Lower bounds from spin-reflection positivity for an acyclic C₁₀H₁₂ non-Kekulé diradical in the Pariser–Parr–Pople model

The molecule is C₁₀H₁₂, with the SMILES [CH2]C([CH2])=CC=CC=CC=C. Its 10 carbons, numbered in that order, have one π orbital each, and the nine bonds are 1–2–3, 4–5–…–10 and 2–4. The Hamiltonian is H = −t Σ hᵢⱼ + U Σ nᵢ↑nᵢ↓ + Σ Vᵢⱼ(nᵢ − 1)(nⱼ − 1), where hᵢⱼ = Σσ (c†ᵢσ cⱼσ + h.c.) hops along a bond. Here t = 2.4 eV and U = 11.26 eV. The geometry is idealized as flat, with bonds of 1.4 Å and 120° angles; 1–2–4–5, 2–4–5–6, 4–5–6–7, 5–6–7–8, 6–7–8–9 and 7–8–9–10 are trans. The last sum has each pair of atoms once. At r Å apart, Vᵢⱼ is Ohno's form U/√(1 + (Ur/14.4)²) rounded to 0.01 eV, which at the shortest distances gives 7.59 eV at 1.40 Å, 5.25 eV at 2.425 Å and 4.68 eV at 2.80 Å.

E(M) is the lowest energy of this finite lattice model with 10 π electrons and Sᶻ = M, that is, with total spin at least M. We certify these energies and the spin gap.

Bounds are rounded outwards (lower ones down, upper ones up), unless marked ≈. Differences and percentages come from the printed numbers, and errors marked < are rounded up.

Atoms 1, 3, 4, 6, 8 and 10 form one sublattice, against four in the other, and we start from half the difference, M = 1. Exchange particles and holes for the down spins, with a sign on one sublattice. A state becomes a 210×210 matrix W, indexed by the occupations a of six up electrons and b of six down holes. H acts as L(W) = TW + WT + D∘W, where T is the spinless hopping, ∘ multiplies entries, and D(a, b) = ½Σᵢⱼ Vᵢⱼ(aᵢ − bᵢ)(aⱼ − bⱼ) with Vᵢᵢ = 11.26 eV. Moving one electron from atom 1 to 2 costs D = 11.26 − 7.59 = 3.67 eV. The matrix V has no eigenvalue below 2.10 eV, so the cross term −a·Vb is minus a Gram matrix.

Replacing a Hermitian W by |W| can't raise that term and changes no other, so some lowest state has W₀ ⪰ 0 (Lieb). If W ≻ 0 and L(W) ⪰ eW, then E(1) tr(W₀W) = tr(W₀L(W)) ≥ e tr(W₀W). This matrix form of Barta's bound needs only 210×210 factorizations for 44,100 amplitudes. The Hückel levels are ±4.727, ±4.157, ±3.085, ±1.642 and 0 (twice) eV. W = 1 has L(W) = 2T, so the lowest six give e ≈ 2×(−13.611) = −27.222 eV. The best determinant found gives −18.08356 eV and a converged Lanczos vector −19.15611 eV. Errors below are measured from the latter, as shares of the correlation energy between the two, 1.07255 eV.

The matrix exp(−βT) is a projected spin-density-wave state, and multiplying its entries by exp(−gD), a Jastrow factor, keeps it positive (β and g are in 1/eV). With tr W² = 1 and δ = 10⁻⁷ added to the diagonal, the largest e and the Rayleigh quotient bracket E(1) (a dash is below −100):

β | g = 0 | g = 0.02 | g = 0.05 | g = 0.07 | g = 0.1
0.3 | [−24.4, −17.0] | [−21.0, −16.8] | [−20.8, −16.3] | [−21.0, −15.8] | [−21.4, −15.1]
0.5 | [–, −18.0] | [−60, −18.22] | [−22.7, −18.27] | [−20.01, −18.17] | [−20.3, −17.8]
0.7 | [–, −17.9] | [–, −18.31] | [−35, −18.66] | [−21.7, −18.74] | [−20.05, −18.63]
1.5 | [–, −17.3] | [–, −17.9] | [−60, −18.57] | [−44, −18.83] | [−33, −18.98]
3 | [–, −17.1] | [–, −17.7] | [−81, −18.44] | [−59, −18.72] | [−43, −18.92]
10 | [–, −17.1] | [–, −17.7] | [–, −18.43] | [–, −18.71] | [–, −18.91]

The best lower bound here, at β = 0.5 and g = 0.07, errs by 80%, and the best upper bound, at β = 1.5 and g = 0.1, by 16%. The latter state's own lower bound is worse than that of W = 1. Lanczos vectors grown from W = 1 needn't be positive, so δ is tuned for their lower bounds.

steps | least eigenvalue of W | δ | E(1) ≥ | error | E(1) ≤ | error
4 | −0.04 | 0.1 | −22.13 | 277% | −15.988 | 295%
8 | −0.01 | 0.1 | −20.69 | 143% | −18.796 | 34%
12 | −0.009 | 0.1 | −22.30 | 293% | −19.133 | 2.2%
16 | −0.002 | 0.03 | −22.42 | 304% | −19.1549 | 0.11%
24 | −6×10⁻⁵ | 3×10⁻⁴ | −19.236 | 7.4% | −19.15608 | 0.0028%
32 | −6×10⁻⁶ | 10⁻⁴ | −19.29 | 12% | −19.15611 | <0.0010%

After 92 Lanczos steps, W's eigenvalues begin 0.922, 0.217, 0.163, 0.142 and 0.125, and three of the 210 are below 10⁻⁷. With δ = 10⁻⁹ it proves −19.15612 ≤ E(1) ≤ −19.15611 eV, in 0.5 s. Other sectors go the same way.

M | size of W | free electrons | E(M) ≥ | E(M) ≤ | E(M) − E(M − 1)
0 | 252 | −27.222 | −19.1562 | −19.1561 | –
1 | 210 | −27.222 | −19.1562 | −19.1561 | [−0.0001, 0.0001]
2 | 120 | −23.938 | −16.7081 | −16.7080 | [2.4480, 2.4482]
3 | 45 | −17.768 | −12.1429 | −12.1428 | [4.5651, 4.5653]
4 | 10 | −9.454 | −6.3749 | −6.3748 | [5.7679, 5.7681]
5 | 1 | 0.000 | 0.0000 | 0.0000 | [6.3748, 6.3749]

So E(1) belongs to a triplet, no state lies more than 0.0001 eV below it, and the lowest state of higher spin is 2.4480 to 2.4482 eV above it, against 3.284 eV for free electrons.